Bazley's bounds for two particles on a sphere, with softened dipolar repulsion

Two spin-½ fermions on the surface of a sphere in ℝ³ have H = −½(∇₁² + ∇₂²) + V, with V = 2/(1 + r³) along the chord r, for unit radius. E is the lowest level of symmetry ¹P°, whose states are functions of r times z₁ + z₂.

Bounds are rounded outwards (lower ones down, upper ones up). Gaps come from the printed numbers.

Write the state as f(r) times the free state with orbital momenta 0 and 1. On f, H = 1 + K + V, and means ⟨…⟩ have the weight r(4 − r²) on [0, 2]. Here Krᵏ = ¼k(k + 4) rᵏ − k² rᵏ⁻², so Kr² = −4 + 3r² and Kr⁴ = −16r² + 8r⁴. ⟨Krᵏ⟩ = 0 and ⟨r⟩ = 16/15 give ⟨r²⟩ = 4/3, ⟨r³⟩ = 64/35, ⟨r⁴⟩ = 8/3, ⟨r⁵⟩ = 256/63, ⟨r⁶⟩ = 32/5, ⟨r⁷⟩ = 1024/99, ⟨r⁸⟩ = 256/15, ⟨r⁹⟩ = 4096/143 and ⟨r¹¹⟩ = 16384/195.

K has eigenfunctions f₀ = 1, f₁ = 1 − (3/4)r² and f₂ = 1 − 2r² + (5/8)r⁴, at 0, 3 and 8, and ⟨f₁²⟩ = ⟨1 − (3/2)r² + (9/16)r⁴⟩ = 1 − 2 + 3/2 = 1/2 and ⟨f₂²⟩ = ⟨1 − 4r² + (21/4)r⁴ − (5/2)r⁶ + (25/64)r⁸⟩ = 1 − 16/3 + 14 − 16 + 20/3 = 1/3. If P projects on the first n, Schwarz's inequality gives Bazley's V ≥ P(PV⁻¹P)⁻¹P. K plus this smaller operator is an n × n matrix with all other levels untouched, so its levels are lower bounds. V⁻¹ = (1 + r³)/2 needs
⟨f₀|1 + r³|f₀⟩ = ⟨1 + r³⟩ = 1 + 64/35 = 99/35
⟨f₀|1 + r³|f₁⟩ = ⟨1 − (3/4)r² + r³ − (3/4)r⁵⟩ = 1 − 1 + 64/35 − 64/21 = −128/105
⟨f₁|1 + r³|f₁⟩ = ⟨1 − (3/2)r² + r³ + (9/16)r⁴ − (3/2)r⁵ + (9/16)r⁷⟩ = 677/330
⟨f₀|1 + r³|f₂⟩ = ⟨1 − 2r² + r³ + (5/8)r⁴ − 2r⁵ + (5/8)r⁷⟩ = 64/385
⟨f₁|1 + r³|f₂⟩ = ⟨1 − (11/4)r² + r³ + (17/8)r⁴ − (11/4)r⁵ − (15/32)r⁶ + (17/8)r⁷ − (15/32)r⁹⟩ = −3968/5005
⟨f₂|1 + r³|f₂⟩ = ⟨1 − 4r² + r³ + (21/4)r⁴ − 4r⁵ − (5/2)r⁶ + (21/4)r⁷ + (25/64)r⁸ − (5/2)r⁹ + (25/64)r¹¹⟩ = 4931/3465.
Normalized, V⁻¹ ≈ [[1.414, −0.8620, 0.1440], [−0.8620, 2.052, −0.9710], [0.1440, −0.9710, 2.135]], which is inverted before rounding.
n = 1 gives the level 2/(99/35) ≈ 0.707 < 3, so E − 1 ≥ 0.707.
For n = 2, inverting and adding K gives [[0.9505, 0.3994], [0.3994, 3.6553]], with lowest eigenvalue 2.3029 − √(1.3524² + 0.3994²) ≈ 0.893 < 8, so E − 1 ≥ 0.892.
For n = 3, inverting and adding K gives [[0.9896, 0.4896, 0.1560], [0.4896, 3.8634, 0.3597], [0.1560, 0.3597, 8.6216]], with lowest eigenvalue 0.907 < 15, so E − 1 ≥ 0.907.

Rayleigh–Ritz in the same functions gives upper bounds. Here are the bounds on E − 1, with gaps relative to V's shift of this level, about 0.908.
n | lower | upper | gap
1 | 0.707 | 0.993 | 31%
2 | 0.892 | 0.910 | 2.0%
4 | 0.90762 | 0.90784 | 0.024%
8 | 0.9078192 | 0.9078219 | 0.00030%
16 | 0.9078217724 | 0.9078217750 | 2.9×10⁻⁷%
Inner projections and Rayleigh–Ritz on 12 powers of r, odd ones included (80 ms), give 0.90782177428 ≤ E − 1 ≤ 0.90782177499. Altogether 1.90782177428 ≤ E ≤ 1.90782177499.